Exactly solvable pieces for the SU(3) Heisenberg model on a 3/8-depleted triangular lattice, J = (2/3, 1, 1)

SU(3) spins, each with three colours, sit on an infinite triangular lattice with 3/8 of its sites removed. Its 2D cell has ten sites (A, B1 to B6, C1 to C3), and C2(0,−1) is C2 shifted by (0,−1) cells. Each cell's 18 bonds form three symmetry classes:
class 1, J₁ = 2/3: B1–C1, B2–C2, B3–C3, B4–C2(0,−1), B5–C1(−1,0), B6–C3(−1,1) (making three-site paths)
class 2, J₂ = 1: A–B1, A–B2, A–B3, A–B4, A–B5, A–B6 (making six-arm stars)
class 3, J₃ = 1: B1–B2, B1–B3, B2–B6, B3–B4, B4–B5, B5–B6 (making hexagons)
H = Σ J Pᵢⱼ counts each bond once, and Pᵢⱼ swaps two sites' colours. Bound the ground-state energy per site, e.

Decimal bounds are rounded outwards (lower ones down, upper ones up). Gaps and percentages come from the printed numbers.

Let pₖ be the mean of ⟨P⟩ over class k. The classes have 3/5, 3/5 and 3/5 bonds per site, so e = (2/5)p₁ + (3/5)p₂ + (3/5)p₃. An operator inequality on a small piece, averaged over its symmetry copies, constrains p₁, p₂ and p₃ in any state. Minimizing e under such constraints gives a lower bound. A piece's sites are numbered as listed. The sum C of all swaps within a set equals Σ (column − row) over the boxes of its Young diagram, which has at most three rows, and subsets' diagrams combine by the Littlewood–Richardson rule. Diagrams are given by row lengths, in the order of the C terms.

Single bonds allow −1 ≤ p₁, p₂, p₃ ≤ 1, so e ≥ −8/5, with the optimum p = (−1, −1, −1).

Stars.
(a) On the four-arm star {B1, A, B2, B3, C1}, P₁₂+P₁₃+P₁₄+P₁₅ = C(1…5) − C(2…5) has minimum −2, at [2,2,1] [2,2] (C = −2, 0) and [3,1,1] [3,1] (C = 0, 2), and next −1, at [4,1] [4] (C = 5, 6). Its bonds 1–5 (class 1), 1–2 (class 2) and 1–3, 1–4 (class 3) give p₁ + p₂ + 2p₃ ≥ −2, which the last optimum's −4 violates.
(b) On the six-arm star {A, B1, B2, B3, B4, B5, B6}, P₁₂+P₁₃+P₁₄+P₁₅+P₁₆+P₁₇ = C(1…7) − C(2…7) has minimum −2, at [3,3,1] [3,3] (C = 1, 3), [4,2,1] [4,2] (C = 3, 5) and [5,1,1] [5,1] (C = 7, 9), and next −1. Its six bonds of class 2 give 6p₂ ≥ −2, which the last optimum's −6 violates.
By p₁ ≥ −1, (a) and (b), e = (1/10)p₁ + (3/10)(p₁ + p₂ + 2p₃) + (1/20)(6p₂) ≥ −1/10 − 3/5 − 1/10 = −4/5, now at p = (−1, −1/3, −1/3).

Simplices gain nothing, as p = (−1, −1/3, −1/3) still satisfies the one inequality kept for these pieces: 2p₂ + p₃ ≥ −3, from equal weights on the triangle {A, B1, B2}.

Complete multipartite pieces.
(c) On the square {A, B1, B2, B3} (opposite corners first), P₁₃+P₁₄+P₂₃+P₂₄ = C(1…4) − C(3,4) − C(1,2) has minimum −2, at [2,1,1] [2] [1,1] (C = −2, 1, −1) and [2,2] [2] [2] (C = 0, 1, 1), up to swapping like groups of sites, and next 0, for example at [2,1,1] [1,1] [1,1] (C = −2, −1, −1). Its bonds 1–3, 1–4 (class 2) and 2–3, 2–4 (class 3) give 2p₂ + 2p₃ ≥ −2, which the last optimum's −4/3 satisfies.
They gain nothing, as p = (−1, −1/3, −1/3) still satisfies the one inequality kept for these pieces.

Pieces with weighted inner bonds gain nothing, as p = (−1, −1/3, −1/3) still satisfies all 21 inequalities kept for these pieces, which aren't listed here.

Trial states give upper bounds.
A group of n sites, antisymmetrized in n colours, has P = −1 inside. Between groups of n and m sites with s colours in common, ⟨P⟩ = s/(nm).
Colour {A, B3, B4} with 1,2,3, {B1, B2, C2} with 1,2,3, {B5, B6, C1(−1,0)} with 1,2,3 and {C3} with 1, and repeat in every cell. Then p₁ = (2 × (−1) + 4 × 1/3)/6 = −1/9, p₂ = (2 × (−1) + 4 × 1/3)/6 = −1/9 and p₃ = (3 × (−1) + 3 × 1/3)/6 = −1/3, so e ≤ −14/45 < −0.3111.
Random colours have e = 8/15, and the trial state gains 38/45 on that.

Each row keeps the pieces above it, except in the last column. Gaps run from the exact fractions above to the −14/45 of the trial state, relative to that gain.
pieces added | inequalities kept for these pieces (the strongest for each left side) | e ≥ | gap | e ≥ from these and single bonds
single bonds | 6 | −1.6000 | 153% | −1.6000
stars | 10 | −0.8000 | 58% | −0.8000
simplices | 1 | −0.8000 | 58% | −1.6000
complete multipartite pieces | 1 | −0.8000 | 58% | −1.0000
pieces with weighted inner bonds | 21 | −0.8000 | 58% | −1.0000
The last column also rests on:
  4p₂ + 4p₃ ≥ −4, from weights 2 (3–4, 3–5) and 1 (1–2, 1–3, 1–4, 1–5) on the 5-site piece {A, B5, B1, B2, B3}
  for complete multipartite pieces, e = (2/5)p₁ + (3/10)(2p₂ + 2p₃) ≥ −2/5 − 3/5 = −1
  for pieces with weighted inner bonds, e = (2/5)p₁ + (3/20)(4p₂ + 4p₃) ≥ −2/5 − 3/5 = −1
Of the inequalities kept in all rows together, 28 aren't printed above, as no bound in the table needs them.

So −0.8000 ≤ e ≤ −0.3111. The trial state leaves slack 8/9 in p₁ ≥ −1, 10/9 in (a) and 4/3 in (b). Multiplied by 1/10, 3/10 and 1/20, that is 18%, 68% and 14% of the gap of 22/45. With e ≤ −14/45, single bonds and the lettered inequalities force p₁ ≤ 0.723; p₂ ≥ −0.334; p₃ ≤ 0.482.

With unweighted pieces alone, the bound depends on the number of colours as follows:
colours | inequalities that decide | e ≥
2 | 2p₁ ≥ −1 (two-arm star); p₁ + 2p₃ ≥ −1 (three-arm star); 2p₂ + p₃ ≥ 0 (triangle) | −11/40
3 | p₁ ≥ −1 (bond); p₁ + p₂ + 2p₃ ≥ −2 (four-arm star); 6p₂ ≥ −2 (six-arm star) | −4/5
4 | p₁ ≥ −1 (bond); p₁ + p₂ + 2p₃ ≥ −3 (four-arm star); 6p₂ ≥ −3 (six-arm star) | −23/20
5 | p₁ ≥ −1 (bond); p₃ ≥ −1 (bond); 6p₂ ≥ −4 (six-arm star) | −7/5
6 | p₁ ≥ −1 (bond); p₃ ≥ −1 (bond); 6p₂ ≥ −5 (six-arm star) | −3/2
8 | p₁ ≥ −1 (bond); p₂ ≥ −1 (bond); p₃ ≥ −1 (bond) | −8/5